Confining the equilibrium size of ¹A₁′ in two electrons on five charges 3/4 (trigonal bipyramid)

Two electrons move in the continuum around fixed point charges: X(1) and X(2) are the poles of a trigonal bipyramid with every edge R, and X(3), X(4) and X(5) go round its equator. In atomic units Ĥ = h₁ + h₂ + 1/r₁₂ + C/R, with h = −∇²/2 − (3/4)/r_X(1) − (3/4)/r_X(2) − (3/4)/r_X(3) − (3/4)/r_X(4) − (3/4)/r_X(5). Here C/R is the centres' exact repulsion, so C is 9·(9/16)/1 + (9/16)/1.633 ≈ 5.407. The point group is D3h, with X(1) at (0, 0, 0.82)R and X(3) at (0.58, 0, 0)R and the others placed by symmetry. E(R) is the lowest level in ¹A₁′ (totally symmetric). Where is its minimum, with the shape held fixed?

Bounds are rounded outwards (lower ones down, upper ones up), C is rounded down in the bound for small R, and each chord's constant term comes from its rounded slope. Gaps and percentages come from the printed numbers, and the gaps are rounded up.

At each size, h is replaced by certified lower bounds on its levels, and 1/r₁₂ by the smaller (Q r₁₂ Q)⁻¹ on a set Q of orbital pairs. That is Bazley's lower bound on E, and it also gives a ρ below the next level. A normalized ψ of K correlated Gaussians gives the upper bound λ, with residual r = (Ĥ − λ)ψ. For a shift c that makes Ĥ + c positive, (Ĥ − E)(Ĥ − ρ)/(Ĥ + c) ≥ 0. This weighted form of Temple's inequality puts E within the gap μ(ρ + c)/(ρ − λ) of λ, for a certified μ ≥ ⟨r|(Ĥ + c)⁻¹|r⟩, rounded up far enough to cover the rounding of λ. An uncertified scan with a small basis locates the well and guides the choice of sizes. At R = 2.56, where ρ = −0.157 and c = 2.078:

K | λ | weighted gap
8 | −0.7235 | 0.00570·1.921/0.5665 ≤ 0.0194
16 | −0.72549 | 0.00129·1.921/0.56849 ≤ 0.00436
32 | −0.725884 | 0.000178·1.921/0.568884 ≤ 0.000602
64 | −0.7259405 | 2.29×10⁻⁵·1.921/0.5689405 ≤ 0.0000774
128 | −0.7259475 | 3.11×10⁻⁶·1.921/0.5689475 ≤ 0.0000106

The well's lowest upper bound is U = −0.7259475, at R = 2.56. Other sizes, each with its own c, can do with fewer Gaussians where they lie well above that:

R | Bazley | ρ | K | λ | weighted gap | best lower bound L | seconds
1.4 | −0.5122 | 0.676 | 8 | −0.4770 | 0.00515·3.714/1.1530 ≤ 0.0166 | −0.4936 | 6.4
2.25 | −0.7370 | −0.020 | 32 | −0.717982 | 0.000169·2.477/0.697982 ≤ 0.000600 | −0.718582 | 13
2.5 | −0.7409 | −0.134 | 128 | −0.72567621 | 2.99×10⁻⁶·1.954/0.59167621 ≤ 0.00000988 | −0.72568609 | 110
2.547 | −0.7407 | −0.153 | 128 | −0.7259293 | 4.91×10⁻⁶·1.915/0.5729293 ≤ 0.0000165 | −0.7259458 | 130
2.56 | −0.7405 | −0.157 | 128 | −0.7259475 | 3.11×10⁻⁶·1.921/0.5689475 ≤ 0.0000106 | −0.7259581 | 130
2.581 | −0.7403 | −0.165 | 128 | −0.72593101 | 2.61×10⁻⁶·1.891/0.56093101 ≤ 0.00000880 | −0.72593981 | 110
2.64 | −0.7394 | −0.185 | 128 | −0.7256030 | 3.01×10⁻⁶·1.877/0.5406030 ≤ 0.0000105 | −0.7256135 | 120
2.95 | −0.7303 | −0.302 | 32 | −0.718582 | 0.000196·1.676/0.416582 ≤ 0.000789 | −0.719371 | 11
4.7 | −0.6384 | −0.474 | 8 | −0.6310 | 0.00748·1.526/0.1570 ≤ 0.0728 | −0.6384 | 6.2
10 | −0.5318 | −0.513 | 8 | −0.5289 | 0.000890·1.997/0.0159 ≤ 0.1118 | −0.5318 | 5.7
21 | −0.5435 | −0.535 | 8 | −0.54311 | 0.000350·2.508/0.00811 ≤ 0.10824 | −0.5435 | 14
45 | −0.5537 | −0.550 | 8 | −0.55331 | 0.000346·2.63/0.00331 ≤ 0.27492 | −0.5537 | 5.4

Scaling lengths by R turns R²Ĥ into a kinetic energy plus R times a fixed potential, so R²E is concave and lies above its chords. Between sizes a and b, R²(E − U) is therefore at least its own chord less |U|(R − a)(b − R). Give each size with L > U the reach w = R√((L − U)/|U|), rounded down. By Cauchy–Schwarz, E stays above U between two sizes whose reaches add up to more than the step between them:

R | L − U | w | w + next w, against the step
1.4 | 0.2323475 | 0.792 | 1.018 > 0.85
2.25 | 0.0073655 | 0.226 | 0.2734 > 0.25
2.5 | 0.00026141 | 0.0474 | 0.05129 > 0.047
2.547 | 0.0000017 | 0.00389 | —
2.56 | −0.0000106 | no reach | —
2.581 | 0.00000769 | 0.0084 | 0.065 > 0.059
2.64 | 0.0003340 | 0.0566 | 0.3366 > 0.31
2.95 | 0.0065765 | 0.28 | 1.91 > 1.75
4.7 | 0.0875475 | 1.63 | 6.8 > 5.3
10 | 0.1941475 | 5.17 | 15.67 > 11
21 | 0.1824475 | 10.5 | 32.4 > 24
45 | 0.1722475 | 21.9 | —

For small R, uniting the centres and dropping the electrons' repulsion (1s², charge 15/4) gives E ≥ −14.0625 + 5.4069/R, which is at least 3.96 up to R = 0.3. Its reach there is 0.762, and 1.554 > 1.1 joins it to R = 1.4. For large R, the lowest level of h is above −0.3481 at R = 45 and never falls on stretching (Lieb and Simon), so from there on E ≥ −0.6962 > U. Over all R, then, E is lowest between R = 2.547 and 2.581 (±0.66%). The chords there, rounded down to R²E ≥ 4.7491923 − 3.7136060R and 4.7818136 − 3.7263487R, keep E above −0.725959 and −0.725963, so that minimum is in [−0.725963, −0.7259475]. E is at least −0.5318 at R = 10 and down to −0.55331 or less at 45, so a barrier separates the well from the latter size. Scaling a trial function of kinetic energy T from its own size a gives E(R) ≤ T(a/R)² + (λ − T)(a/R). That is weakest between R = 10 and 21, where T = 0.5288 and 0.5619, and keeps E below −0.463 all the way. So the barrier is between 0.1941475 and 0.262963 high. The minimum is between 0.1634475 and 0.163463 below separated centres with one 1s electron on a charge 3/4 and one 1s electron on another charge 3/4 (−9/32 − 9/32 = −0.5625), a depth known to ±0.0047%. Other ways of breaking up, or of changing shape, may lie lower. Bazley's bounds alone first exceed U at R = 1.4 and 4.7, going outwards.